Borromean windows of AABB and its parts, in barrier-ringed wells

Particles move in the three-dimensional continuum at zero total momentum, with H = Σkᵢpᵢ² + gΣxᵢⱼ v(rᵢⱼ), p = −i∇ and v(r) = −exp(−r²) + 0.05 exp(−(r/4)²). Here k = ħ²/2m is 1 for A and 1/10 for B, and x is 1.5 for AA, 1 for AB and 0.091 for BB. Like particles are bosons. For AAB, ABB and AABB, numbered as written, bound the critical g above which H has negative spectrum. Which can be bound while none of their parts is?

Bounds are rounded outwards (lower ones down, upper ones up), which can only narrow a proved window. The table's ratios come from the printed bounds, and are also rounded outwards.

Counting nodes at zero energy shows that p² + gv first binds at g₀ ∈ [3.8762, 3.8763]. So a pair binds at g₀(kᵢ + kⱼ)/x, which is in [5.168, 5.169] for AA, [4.263, 4.264] for AB and [8.519, 8.520] for BB.
If the kinetic energy T is at least Σaᵢⱼpᵢⱼ², with each pᵢⱼ conjugate to rᵢⱼ, then H ≥ 0 for g ≤ g₀ min(a/x). The naive shares (kᵢ + kⱼ)/(number of bodies − 1) drop each pair's overall motion, and Hall and Post's (kᵢ + kⱼ)(mᵢ + mⱼ)/Σm do not. Better still, take a simplex with squared edges Dᵢⱼ, put (Dⱼₗ − Dᵢₗ)/2Dᵢⱼ of each spectator's pₗ into pᵢⱼ, match T whenever pᵢ = −pⱼ and the rest vanish, and tune D until a is nearly proportional to x. Shares and their equations are exact rationals, used unrounded, and decimals of a/x are rounded down. In the other direction, a trial state has negative energy above g = ⟨T⟩/⟨−Σxv⟩.

AAB. For AA and AB, the naive a/x = (2/3, 11/20) gives 2.131, and Hall and Post's (2/9, 1.008) gives only 0.861. Edges D₁₂ = 67 and D₁₃ = 45 give p₁₂ = (p₁ − p₂)/2 and p₁₃ = (p₁ − p₃)/2 − (11/45)p₂. Matching needs
a₁₂ + 1.1084 a₁₃ ≈ 2
(1/4) a₁₂ + 1.0653 a₁₃ ≈ 1.1
so T ≈ 1.156 p₁₂² + 0.7612 (p₁₃² + p₂₃²). Now a/x ≥ (0.7708, 0.7612), and nothing binds up to 2.950.

ABB. For AB and BB, the naive a/x = (11/20, 1.098) gives 2.131, and Hall and Post's (0.5761, 2.093) gives 2.233. Edges D₁₂ = 38 and D₂₃ = 23 give p₁₂ = (p₁ − p₂)/2 − (15/76)p₃ and p₂₃ = (p₂ − p₃)/2. Matching needs
1.4863 a₁₂ + (1/4) a₂₃ ≈ 1.1
0.1832 a₁₂ + a₂₃ ≈ 0.2
so T ≈ 0.7289 (p₁₂² + p₁₃²) + 0.06649 p₂₃². Now a/x ≥ (0.7288, 0.7306), and nothing binds up to 2.824.

AABB. For AA, AB and BB, the naive a/x = (4/9, 11/30, 0.7326) gives 1.421, and Hall and Post's (4/33, 11/20, 1.998) gives only 0.469. Edges D₁₂ = 151, D₁₃ = 103 and D₃₄ = 54 give p₁₂ = (p₁ − p₂)/2, p₁₃ = (p₁ − p₃)/2 − (24/103)p₂ − (49/206)p₄ and p₃₄ = (p₃ − p₄)/2. Matching needs
a₁₂ + 2.1492 a₁₃ ≈ 2
(1/4) a₁₂ + 1.6158 a₁₃ + (1/4) a₃₄ ≈ 1.1
0.2749 a₁₃ + a₃₄ ≈ 0.2
so T ≈ 0.8293 p₁₂² + 0.5447 (p₁₃² + p₁₄² + p₂₃² + p₂₄²) + 0.05028 p₃₄². Now a/x ≥ (0.5528, 0.5446, 0.5525), and nothing binds up to 2.110.

Sums of correlated Gaussians (their number and time in brackets) give upper bounds. The last column is the critical g relative to the g at which one of the cluster's pairs first binds, so it is at most 1.
cluster | critical g ≥ | ≤, small basis | ≤, large basis | ratio
AAB | 2.950 | 3.277 (8, 0.1 s) | 3.275 (32, 0.9 s) | [0.691, 0.769]
ABB | 2.824 | 3.100 (8, 0.09 s) | 3.099 (32, 0.9 s) | [0.662, 0.727]
AABB | 2.110 | 2.403 (10, 0.4 s) | 2.402 (48, 7.5 s) | [0.494, 0.564]
AAB is bound with no bound part for 3.275 < g ≤ 4.263. ABB is bound with no bound part for 3.099 < g ≤ 4.263. AABB is bound with no bound part for 2.402 < g ≤ 2.824.